A ground-state mean from energy bounds: the Ising model in a tilted field on an infinite chain of period three

Each site has a spin ½ with Pauli matrices X, Y, Z, and a string is a product of these. H is the sum of h over all shifts of the site numbers by multiples of 3. Its ground-state energy is e₀ for each copy of h. Enclose ⟨O⟩ in any ground state that those shifts leave unchanged, for
  (a) h = −2Z₁Z₂ − 2Z₂Z₃ − 2Z₃Z₄ − 5X₁ − X₂ − X₃ − Z₁ − Z₂ − 2Z₃
    O = Z₁Z₂ + Z₂Z₃ + Z₃Z₄
  (b) h = −Z₁Z₂ − Z₂Z₃ − Z₃Z₄ − 4X₁ − 2X₂ − 4X₃ − Z₁ − Z₂ − Z₃
    O = Z₁ + Z₂ + Z₃
  (c) h = −2Z₁Z₂ − 2Z₂Z₃ − 2Z₃Z₄ − 2X₁ − 2X₂ − 2X₃ − Z₁ − Z₂ − Z₃
    O = Z₁Z₂ + Z₂Z₃ + Z₃Z₄

Bounds are rounded outwards (lower ones down, upper ones up). Percentages come from the rounded numbers as printed.

(a) For an upper bound, take these blocks side by side (unnormalized, with Z = 1 on ↑), repeated every three sites:
  5|↑⟩ + 2|↓⟩ on site 1, with ⟨X₁⟩ = 20/29, ⟨Z₁⟩ = 21/29
  7|↑↑⟩ + |↑↓⟩ + |↓↑⟩ on sites 2 and 3, with ⟨X₂⟩ = ⟨X₃⟩ = 14/51, ⟨Z₂⟩ = ⟨Z₃⟩ = 49/51, ⟨Z₂Z₃⟩ = 47/51
A term's mean is the product of its parts' means in the blocks. This gives ⟨h⟩ = −2·(21/29)·(49/51) − 2·(47/51) − 2·(49/51)·(21/29) − 5·(20/29) − 14/51 − 14/51 − 21/29 − 49/51 − 2·(49/51) = −1064/87 ≤ −12.2298.

From here on, consider only states that H's shifts leave unchanged, so that a string and its shifts have the same mean. If K = h + λO has ⟨K⟩ ≥ L in every such state, then in a ground state λ⟨O⟩ is at least L minus the trial energy.

For λ = 1, K = −Z₁Z₂ − Z₂Z₃ − Z₃Z₄ − 5X₁ − X₂ − X₃ − Z₁ − Z₂ − 2Z₃. On any set of mutually anticommuting strings P, Σ⟨P⟩² ≤ 1, because the operator Σ⟨P⟩P has the mean Σ⟨P⟩² and squares to that same number. These inequalities can be added with weights. The weighted sets
  5 × {X₁, Z₁}
  3 × {X₂, Z₂}
  5 × {Z₁Z₂, X₁}
  6 × {X₃, Z₃}
  3 × {Z₂Z₃, X₂}
  5 × {Z₃Z₄, X₄}
add up to 5⟨Z₁Z₂⟩² + 3⟨Z₂Z₃⟩² + 5⟨Z₃Z₄⟩² + 15⟨X₁⟩² + 6⟨X₂⟩² + 6⟨X₃⟩² + 5⟨Z₁⟩² + 3⟨Z₂⟩² + 6⟨Z₃⟩² ≤ 27. By Cauchy–Schwarz, with each squared coupling divided by its coefficient in that sum,
  ⟨K⟩² ≤ 27·(1/5 + 1/3 + 1/5 + 25/15 + 1/6 + 1/6 + 1/5 + 1/3 + 4/6) = 531/5,
so ⟨O⟩ ≥ (−√(531/5) + 12.2298) ≥ 1.924.

For λ = −2, K = −4Z₁Z₂ − 4Z₂Z₃ − 4Z₃Z₄ − 5X₁ − X₂ − X₃ − Z₁ − Z₂ − 2Z₃. The weighted sets
  2 × {X₁, Z₁}
  2 × {X₂, Z₂}
  9 × {Z₁Z₂, X₁}
  4 × {X₃, Z₃}
  5 × {Z₂Z₃, X₂}
  3 × {Z₂Z₃, X₃}
  9 × {Z₃Z₄, X₄}
add up to 9⟨Z₁Z₂⟩² + 8⟨Z₂Z₃⟩² + 9⟨Z₃Z₄⟩² + 20⟨X₁⟩² + 7⟨X₂⟩² + 7⟨X₃⟩² + 2⟨Z₁⟩² + 2⟨Z₂⟩² + 4⟨Z₃⟩² ≤ 34. By Cauchy–Schwarz,
  ⟨K⟩² ≤ 34·(16/9 + 16/8 + 16/9 + 25/20 + 1/7 + 1/7 + 1/2 + 1/2 + 4/4) = 38947/126,
so ⟨O⟩ ≤ (√(38947/126) − 12.2298)/2 ≤ 2.676.

Hence 1.924 ≤ ⟨O⟩ ≤ 2.676, which is 13% of [−3, 3]. Numerically (uncertified, on a ring of 12 sites) ⟨O⟩ ≈ 2.326.

(b) For an upper bound, take these blocks side by side, repeated every three sites:
  5|↑⟩ + 3|↓⟩ on site 1, with ⟨X₁⟩ = 15/17, ⟨Z₁⟩ = 8/17
  7|↑↑⟩ + 4|↑↓⟩ + 3|↓↑⟩ + 2|↓↓⟩ on sites 2 and 3, with ⟨X₂⟩ = 29/39, ⟨Z₂⟩ = 2/3, ⟨X₃⟩ = 34/39, ⟨Z₃⟩ = 19/39, ⟨Z₂Z₃⟩ = 14/39
This gives ⟨h⟩ = −(8/17)·(2/3) − 14/39 − (19/39)·(8/17) − 4·(15/17) − 2·(29/39) − 4·(34/39) − 8/17 − 2/3 − 19/39 = −7313/663 ≤ −11.0301.

For λ = 1, K = −Z₁Z₂ − Z₂Z₃ − Z₃Z₄ − 4X₁ − 2X₂ − 4X₃. The weighted sets
  5 × {Z₁Z₂, X₁}
  3 × {Z₂Z₃, X₂}
  2 × {Z₂Z₃, X₃}
  4 × {Z₃Z₄, X₃}
  1 × {Z₃Z₄, X₄}
add up to 5⟨Z₁Z₂⟩² + 5⟨Z₂Z₃⟩² + 5⟨Z₃Z₄⟩² + 6⟨X₁⟩² + 3⟨X₂⟩² + 6⟨X₃⟩² ≤ 15. By Cauchy–Schwarz,
  ⟨K⟩² ≤ 15·(1/5 + 1/5 + 1/5 + 16/6 + 4/3 + 16/6) = 109,
so ⟨O⟩ ≥ (−√109 + 11.0301) ≥ 0.589.

For λ = −2, K = −Z₁Z₂ − Z₂Z₃ − Z₃Z₄ − 4X₁ − 2X₂ − 4X₃ − 3Z₁ − 3Z₂ − 3Z₃. The weighted sets
  6 × {X₁, Z₁}
  5 × {X₂, Z₂}
  2 × {Z₁Z₂, X₁}
  6 × {X₃, Z₃}
  2 × {Z₂Z₃, X₃}
  1 × {Z₃Z₄, X₃}
  1 × {Z₃Z₄, X₄}
add up to 2⟨Z₁Z₂⟩² + 2⟨Z₂Z₃⟩² + 2⟨Z₃Z₄⟩² + 9⟨X₁⟩² + 5⟨X₂⟩² + 9⟨X₃⟩² + 6⟨Z₁⟩² + 5⟨Z₂⟩² + 6⟨Z₃⟩² ≤ 23. By Cauchy–Schwarz,
  ⟨K⟩² ≤ 23·(1/2 + 1/2 + 1/2 + 16/9 + 4/5 + 16/9 + 9/6 + 9/5 + 9/6) = 22057/90,
so ⟨O⟩ ≤ (√(22057/90) − 11.0301)/2 ≤ 2.313.

Hence 0.589 ≤ ⟨O⟩ ≤ 2.313, which is 29% of [−3, 3]. Numerically ⟨O⟩ ≈ 1.546.

(c) For an upper bound, take these blocks side by side, repeated every three sites:
  5|↑⟩ + |↓⟩ on site 1, with ⟨X₁⟩ = 5/13, ⟨Z₁⟩ = 12/13
  5|↑⟩ + |↓⟩ on site 2, with ⟨X₂⟩ = 5/13, ⟨Z₂⟩ = 12/13
  5|↑⟩ + |↓⟩ on site 3, with ⟨X₃⟩ = 5/13, ⟨Z₃⟩ = 12/13
This gives ⟨h⟩ = −2·(12/13)·(12/13) − 2·(12/13)·(12/13) − 2·(12/13)·(12/13) − 2·(5/13) − 2·(5/13) − 2·(5/13) − 12/13 − 12/13 − 12/13 = −1722/169 ≤ −10.1893.

For λ = 3/2, K = −(1/2)Z₁Z₂ − (1/2)Z₂Z₃ − (1/2)Z₃Z₄ − 2X₁ − 2X₂ − 2X₃ − Z₁ − Z₂ − Z₃. The weighted sets
  2 × {X₁, Z₁}
  2 × {X₂, Z₂}
  1 × {Z₁Z₂, X₁}
  2 × {X₃, Z₃}
  1 × {Z₂Z₃, X₂}
  1 × {Z₃Z₄, X₃}
add up to ⟨Z₁Z₂⟩² + ⟨Z₂Z₃⟩² + ⟨Z₃Z₄⟩² + 3⟨X₁⟩² + 3⟨X₂⟩² + 3⟨X₃⟩² + 2⟨Z₁⟩² + 2⟨Z₂⟩² + 2⟨Z₃⟩² ≤ 9. By Cauchy–Schwarz,
  ⟨K⟩² ≤ 9·((1/4)/1 + (1/4)/1 + (1/4)/1 + 4/3 + 4/3 + 4/3 + 1/2 + 1/2 + 1/2) = 225/4,
so ⟨O⟩ ≥ (−√(225/4) + 10.1893)/(3/2) ≥ 1.792.

For λ = −4, K = −6Z₁Z₂ − 6Z₂Z₃ − 6Z₃Z₄ − 2X₁ − 2X₂ − 2X₃ − Z₁ − Z₂ − Z₃. The weighted sets
  1 × {X₁, Z₁}
  1 × {X₂, Z₂}
  6 × {Z₁Z₂, X₁}
  1 × {X₃, Z₃}
  6 × {Z₂Z₃, X₂}
  6 × {Z₃Z₄, X₃}
add up to 6⟨Z₁Z₂⟩² + 6⟨Z₂Z₃⟩² + 6⟨Z₃Z₄⟩² + 7⟨X₁⟩² + 7⟨X₂⟩² + 7⟨X₃⟩² + ⟨Z₁⟩² + ⟨Z₂⟩² + ⟨Z₃⟩² ≤ 21. By Cauchy–Schwarz,
  ⟨K⟩² ≤ 21·(36/6 + 36/6 + 36/6 + 4/7 + 4/7 + 4/7 + 1 + 1 + 1) = 477,
so ⟨O⟩ ≤ (√477 − 10.1893)/4 ≤ 2.913.

Hence 1.792 ≤ ⟨O⟩ ≤ 2.913, which is 19% of [−3, 3]. Numerically ⟨O⟩ ≈ 2.517.